Klein–Gordon levels of a spinless particle in a Coulomb potential with a Gaussian well, from both sides

In the continuum in three dimensions (ħ = c = 1, unit mass), (E − V)²ψ = (1 − ∇²)ψ with V = −0.2/r − 0.3e^(−0.05r²). The less singular solution is taken at r = 0. Bound the lowest positive E for ℓ = 0, ℓ = 1 and ℓ = 2. Errors are relative to the binding energy 1 − E.

Bounds are rounded outwards (lower ones down, upper ones up). Errors come from the printed numbers.

In each sector, and for any φ(r), completing a square gives 1 − ∇² ≥ M = 1 + φ′ + (2ℓ + 2)φ/r − φ². A solution needs (E − V)² ≥ M somewhere, and V ≤ 0, so E ≥ inf L with L = V + √M. From above, a trial energy E < 1 is at or above the level once ⟨(E − V)²⟩ ≥ 1 + ⟨p²⟩ in some state, so any reduced radial function u gives E ≤ ⟨V⟩ + √(1 + ⟨p²⟩ − ⟨V²⟩ + ⟨V⟩²). From a simple start, and with coefficients from convex optimization, each step adds the term that does best and can be rounded and proved in interval arithmetic, with near ties going to the shorter formula. A few of the others, picked by rank, are compared with it, using unrounded and uncertified optima. The tables give L at a few radii, the lower bound's error, and the time to round and prove it. Errors are measured from the middle of a validated node count's interval.

Take ℓ = 0.
1. With φ = 0.05/r + 0.5, M = 0.0475/r² + 0.95/r + 0.75 and L ≥ 0.765, tightest at r ≈ 2.2.
2. Adding r/(25 + r²) removes 79% of the error. That gain would be 99.5% as large with r e^(−0.1r) and 36% with r/(5 + r). With φ = 0.08/r + 0.16 + 3.7r/(25 + r²), M = 0.0736/r² + 0.2944/r + 0.9744 + 10.508/(25 + r²) − 1.184r/(25 + r²) − 21.09r²/(25 + r²)² and L ≥ 0.8003, tightest at r ≈ 0.51 and 2.7.
3. Adding r/(100 + r²) removes 75% of the error. That gain would be 91% as large with r e^(−0.5r) and 23% with e^(−5r). With φ = 0.06/r + 0.196 + 1.54r/(25 + r²) + 6.7r/(100 + r²), φ′ + 2φ/r = 0.06/r² + 0.392/r + 1.54(75 + r²)/(25 + r²)² + 6.7(300 + r²)/(100 + r²)² and L ≥ 0.8074, tightest at r ≈ 0.52, 2.6 and 10.
4. Adding e^(−0.2r) removes 92% of the error. That gain would be 92% as large with 1/(5 + r) and 39% with r/√(1 + r²). With φ = 0.04175/r − 0.53 + 1.6r/(25 + r²) + 17.979r/(100 + r²) + 0.76516e^(−0.2r), φ′ + 2φ/r = 0.04175/r² − 1.06/r + 1.6(75 + r²)/(25 + r²)² + 17.979(300 + r²)/(100 + r²)² + 0.153032(10/r − 1)e^(−0.2r) and L ≥ 0.8096, tightest at r ≈ 0.83, 2.9 and 5.9.
A node count gives 0.809784 < E < 0.809785.
step | L(0.4) | L(1.2) | L(2.4) | L(3.9) | L(7) | error | time
1 | 1.052 | 0.809 | 0.766 | 0.807 | 0.887 | 24% | 30 ms
2 | 0.8036 | 0.8076 | 0.8011 | 0.8099 | 0.8725 | 5.0% | 0.1 s
3 | 0.8088 | 0.8099 | 0.8076 | 0.8106 | 0.8146 | 1.3% | 0.2 s
4 | 0.81062 | 0.80973 | 0.80966 | 0.80977 | 0.81041 | 0.097% | 0.4 s
u = r e^(−0.52r) has ⟨p²⟩ = 0.2704, ⟨V⟩ ≈ −0.30207 and ⟨V²⟩ ≈ 0.11676, so the root is about 1.11574 and E ≤ 0.8137 (2.1%). u = r e^(−0.668√(r² + 4)) has ⟨p²⟩ ≈ 0.258762, ⟨V⟩ ≈ −0.303086 and ⟨V²⟩ ≈ 0.110011, so the root is about 1.113828 and E ≤ 0.81075 (0.51%). The Schrödinger level, near 0.8250 with its rest mass, is too high by about 8.0%.

Take ℓ = 1.
1. With φ = 0.2/r + 0.4, M = 0.56/r² + 1.44/r + 0.84 and L ≥ 0.9165, tightest at r ≈ 3.2 and ∞.
2. Adding r e^(−0.2r) removes 74% of the error. That gain would be 99% as large with r/(25 + r²). With φ = 0.08/r − 0.07 + 0.31r e^(−0.2r), M = 0.2336/r² − 0.2688/r + 0.9951 + 1.5004e^(−0.2r) − 0.0186r e^(−0.2r) − 0.0961r²e^(−0.4r) and L ≥ 0.9425, tightest at r ≈ 4.5.
3. Adding r e^(−0.5r) removes 92% of the error. That gain would be 98% as large with r/(4 + r²). With φ = 0.06/r + 0.08 + 0.2667r e^(−0.2r) − 0.147r e^(−0.5r), M = 0.1764/r² + 0.3104/r + 0.9936 + 1.301496e^(−0.2r) − 0.096012r e^(−0.2r) − 0.07112889r²e^(−0.4r) − 0.71736e^(−0.5r) + 0.09702r e^(−0.5r) + 0.0784098r²e^(−0.7r) − 0.021609r²e^(−r) and L ≥ 0.95092, tightest at r ≈ 3.5 and 7.9.
A node count gives 0.951611 < E < 0.951612.
step | L(1) | L(2.8) | L(4.5) | L(6.9) | L(10) | error | time
1 | 1.1999 | 0.9199 | 0.9364 | 0.9730 | 0.9728 | 73% | 40 ms
2 | 0.9668 | 0.9548 | 0.9426 | 0.9516 | 0.9641 | 19% | 80 ms
3 | 0.95492 | 0.95112 | 0.95122 | 0.95122 | 0.95321 | 1.4% | 0.2 s
u = r² e^(−0.48r) has ⟨p²⟩ = 0.2304, ⟨V⟩ ≈ −0.15150 and ⟨V²⟩ ≈ 0.03337, so the root is about 1.10453 and E ≤ 0.9531 (3.1%). u = r² e^(−0.573√(r² + 6.25)) has ⟨p²⟩ ≈ 0.242249, ⟨V⟩ ≈ −0.158615 and ⟨V²⟩ ≈ 0.034294, so the root is about 1.110457 and E ≤ 0.95185 (0.49%).

Take ℓ = 2.
1. With φ = 2.1/r + 0.064, M = 6.09/r² + 0.1152/r + 0.995904 and L ≥ 0.99628, tightest at r ≈ 4.6 and 43.
2. Adding e^(−0.2r) removes 93% of the error. That gain would be 81% as large with r e^(−0.2r). With φ = 0.3/r + 0.0657 + 0.95e^(−0.2r), M = 1.41/r² + 0.35478/r + 0.99568351 + 5.13e^(−0.2r)/r − 0.31483e^(−0.2r) − 0.9025e^(−0.4r) and L ≥ 0.997658, tightest at r ≈ 5.0, 24 and 61.
A node count gives 0.99775848 < E < 0.99775849.
step | L(20) | L(32) | L(49) | L(72) | L(100) | error | time
1 | 0.99841 | 0.99647 | 0.99631 | 0.99656 | 0.99683 | 66% | 50 ms
2 | 0.997758 | 0.997686 | 0.997667 | 0.997664 | 0.997686 | 4.5% | 0.1 s
u = r³ e^(−0.068r) has ⟨p²⟩ = 0.004624, ⟨V⟩ ≈ −0.00454076 and ⟨V²⟩ ≈ 0.00002536, so the root is about 1.00230697 and E ≤ 0.9977663 (0.35%).

Without the node counts, the best bounds above put the steps from one of these levels to the next between 0.1401 and 0.1423, and between 0.0458 and 0.0469.